Temple's inequality for a quadratic-plus-quartic potential in two dimensions

(a) A particle in two dimensions has H = −∇² + V with V = r⁴/2 + 4r² (ħ²/2m = 1). E₀ is its lowest energy. Enclose E₀ from the mean and variance of H in simple states, with a proved bound on the next level.
(b) As in (a), with V = r⁴ + 4r².
(c) As in (a), with V = 2r⁴ + 4r².

Bounds are rounded outwards (lower ones down, upper ones up), ρ is rounded down, and energy variances are rounded up. Gaps and percentages come from the rounded numbers as printed.

(a) The ground state has no node, so work among radial states. Here ∇²ψ = ψ″ + ψ′/r, with weight r.

Let E₁ be the next level in this sector. The harmonic potential V₀ = 25r²/4 has levels eₙ = (5/2)(4n + 2). Since
  V − V₀ + 81/32 = r⁴/2 − 9r²/4 + 81/32 = (1/2)(r² − 9/4)² ≥ 0
min–max gives E₁ ≥ 15 − 81/32 = 399/32.

If E₁ ≥ ρ, then (H − E₀)(H − ρ) ≥ 0, so a state of mean energy η < ρ and variance σ² gives Temple's bounds η − σ²/(ρ − η) ≤ E₀ ≤ η. Take ρ = 37/3.

For ψ = φ = e^(−9r²/8), (H − 9/2)ψ = (r⁴/2 − 17r²/16)φ. Averaging over the normalized φ², ⟨rⁿ⁺²⟩/⟨rⁿ⟩ = 2(n + 2)/9, so ⟨r²⟩ = 4/9, ⟨r⁴⟩ = 32/81, ⟨r⁶⟩ = 128/243 and ⟨r⁸⟩ = 2048/2187. Then
  (ψ, (H − 9/2)ψ) = ⟨r⁴/2 − 17r²/16⟩ = 16/81 − 17/36 = −89/324
  ‖(H − 9/2)ψ‖² = ⟨r⁸/4 − 17r⁶/16 + 289r⁴/256⟩ = 512/2187 − 136/243 + 289/648 = 2107/17496
so η = 9/2 − 89/324 = 1369/324 and σ² = 2107/17496 − (89/324)² < 0.045. Thus E₀ ≥ 1369/324 − 0.045/(37/3 − 1369/324) > 4.2197.

So 4.2197 ≤ E₀ ≤ 4.2254, a gap of 0.13% of the zero-point energy. Numerically (uncertified) E₀ ≈ 4.22256. On the same scale the lower bound misses it by 0.068%, and the upper by 0.067%. With the numerical E₁ ≈ 13.42 for ρ, this state would give about 4.22041 (uncertified).

(b) The harmonic potential V₀ = 25r²/4 has levels eₙ = (5/2)(4n + 2). Since
  V − V₀ + 11/8 = r⁴ − 9r²/4 + 11/8 = (r² − 9/8)² + 7/64 ≥ 0
min–max gives E₁ ≥ 15 − 11/8 = 109/8.

Take ρ = 109/8.

For ψ = φ = e^(−7r²/6), (H − 14/3)ψ = (r⁴ − 13r²/9)φ. Averaging over the normalized φ², ⟨rⁿ⁺²⟩/⟨rⁿ⟩ = 3(n + 2)/14, so ⟨r²⟩ = 3/7, ⟨r⁴⟩ = 18/49, ⟨r⁶⟩ = 162/343 and ⟨r⁸⟩ = 1944/2401. Then
  (ψ, (H − 14/3)ψ) = ⟨r⁴ − 13r²/9⟩ = 18/49 − 13/21 = −37/147
  ‖(H − 14/3)ψ‖² = ⟨r⁸ − 26r⁶/9 + 169r⁴/81⟩ = 1944/2401 − 468/343 + 338/441 = 4574/21609
so η = 14/3 − 37/147 = 649/147 and σ² = 4574/21609 − (37/147)² < 0.149. Thus E₀ ≥ 649/147 − 0.149/(109/8 − 649/147) > 4.39878.

For ψ = (1 + 2r²/5)φ with φ = e^(−3r²/2), (H − 4)ψ = (2r⁶/5 − r⁴ + 3r²/5 + 2/5)φ. Averaging over the normalized φ², ⟨rⁿ⁺²⟩/⟨rⁿ⟩ = (n + 2)/6, so ⟨r²⟩ = 1/3, ⟨r⁴⟩ = 2/9, ⟨r⁶⟩ = 2/9, ⟨r⁸⟩ = 8/27, ⟨r¹⁰⟩ = 40/81 and ⟨r¹²⟩ = 80/81. Then
  ‖ψ‖² = ⟨4r⁴/25 + 4r²/5 + 1⟩ = 8/225 + 4/15 + 1 = 293/225
  (ψ, (H − 4)ψ) = ⟨4r⁸/25 − 19r⁴/25 + 19r²/25 + 2/5⟩ = 32/675 − 38/225 + 19/75 + 2/5 = 359/675
  ‖(H − 4)ψ‖² = ⟨4r¹²/25 − 4r¹⁰/5 + 37r⁸/25 − 22r⁶/25 − 11r⁴/25 + 12r²/25 + 4/25⟩ = 64/405 − 32/81 + 296/675 − 44/225 − 22/225 + 4/25 + 4/25 = 154/675
so η = 4 + (359/675)/(293/225) = 3875/879 and σ² = (154/675)/(293/225) − (359/879)² < 0.0084. Thus E₀ ≥ 3875/879 − 0.0084/(109/8 − 3875/879) > 4.40750.

So 4.40750 ≤ E₀ ≤ 4.40842, a gap of 0.021% of the zero-point energy. Numerically (uncertified) E₀ ≈ 4.408090. On the same scale the lower bounds 4.39878 and 4.40750 miss it by 0.21% and 0.013%, and the upper bounds 4.41497 and 4.40842 by 0.16% and 0.0075%. With the numerical E₁ ≈ 14.47 for ρ, the last state would give about 4.407584 (uncertified).

(c) The harmonic potential V₀ = 9r² has levels eₙ = 3(4n + 2). Since
  V − V₀ + 25/8 = 2r⁴ − 5r² + 25/8 = 2(r² − 5/4)² ≥ 0
min–max gives E₁ ≥ 18 − 25/8 = 119/8.

Take ρ = 119/8.

For ψ = φ = e^(−4r²/3), (H − 16/3)ψ = (2r⁴ − 28r²/9)φ. Averaging over the normalized φ², ⟨rⁿ⁺²⟩/⟨rⁿ⟩ = 3(n + 2)/16, so ⟨r²⟩ = 3/8, ⟨r⁴⟩ = 9/32, ⟨r⁶⟩ = 81/256 and ⟨r⁸⟩ = 243/512. Then
  (ψ, (H − 16/3)ψ) = ⟨2r⁴ − 28r²/9⟩ = 9/16 − 7/6 = −29/48
  ‖(H − 16/3)ψ‖² = ⟨4r⁸ − 112r⁶/9 + 784r⁴/81⟩ = 243/128 − 63/16 + 49/18 = 787/1152
so η = 16/3 − 29/48 = 227/48 and σ² = 787/1152 − (29/48)² = 733/2304. Thus E₀ ≥ 227/48 − (733/2304)/(119/8 − 227/48) = 13727/2922 > 4.69780.

For ψ = (1 + 7r²/12)φ with φ = e^(−7r²/4), (H − 5)ψ = (7r⁶/6 − 45r⁴/16 + 13r²/12 − 1/3)φ. Averaging over the normalized φ², ⟨rⁿ⁺²⟩/⟨rⁿ⟩ = (n + 2)/7, so ⟨r²⟩ = 2/7, ⟨r⁴⟩ = 8/49, ⟨r⁶⟩ = 48/343, ⟨r⁸⟩ = 384/2401, ⟨r¹⁰⟩ = 3840/16807 and ⟨r¹²⟩ = 46080/117649. Then
  ‖ψ‖² = ⟨49r⁴/144 + 7r²/6 + 1⟩ = 1/18 + 1/3 + 1 = 25/18
  (ψ, (H − 5)ψ) = ⟨49r⁸/72 − 91r⁶/192 − 157r⁴/72 + 8r²/9 − 1/3⟩ = 16/147 − 13/196 − 157/441 + 16/63 − 1/3 = −11/28
  ‖(H − 5)ψ‖² = ⟨49r¹²/36 − 105r¹⁰/16 + 24049r⁸/2304 − 1979r⁶/288 + 439r⁴/144 − 13r²/18 + 1/9⟩ = 1280/2401 − 3600/2401 + 24049/14406 − 1979/2058 + 439/882 − 13/63 + 1/9 = 127/882
so η = 5 + (−11/28)/(25/18) = 1651/350 and σ² = (127/882)/(25/18) − (99/350)² < 0.0237. Thus E₀ ≥ 1651/350 − 0.0237/(119/8 − 1651/350) > 4.71480.

So 4.71480 ≤ E₀ ≤ 4.71715, a gap of 0.050% of the zero-point energy. Numerically (uncertified) E₀ ≈ 4.716285. On the same scale the lower bounds 4.69780 and 4.71480 miss it by 0.39% and 0.031%, and the upper bounds 4.72917 and 4.71715 by 0.27% and 0.018%. With the numerical E₁ ≈ 16.10 for ρ, the last state would give about 4.715061 (uncertified).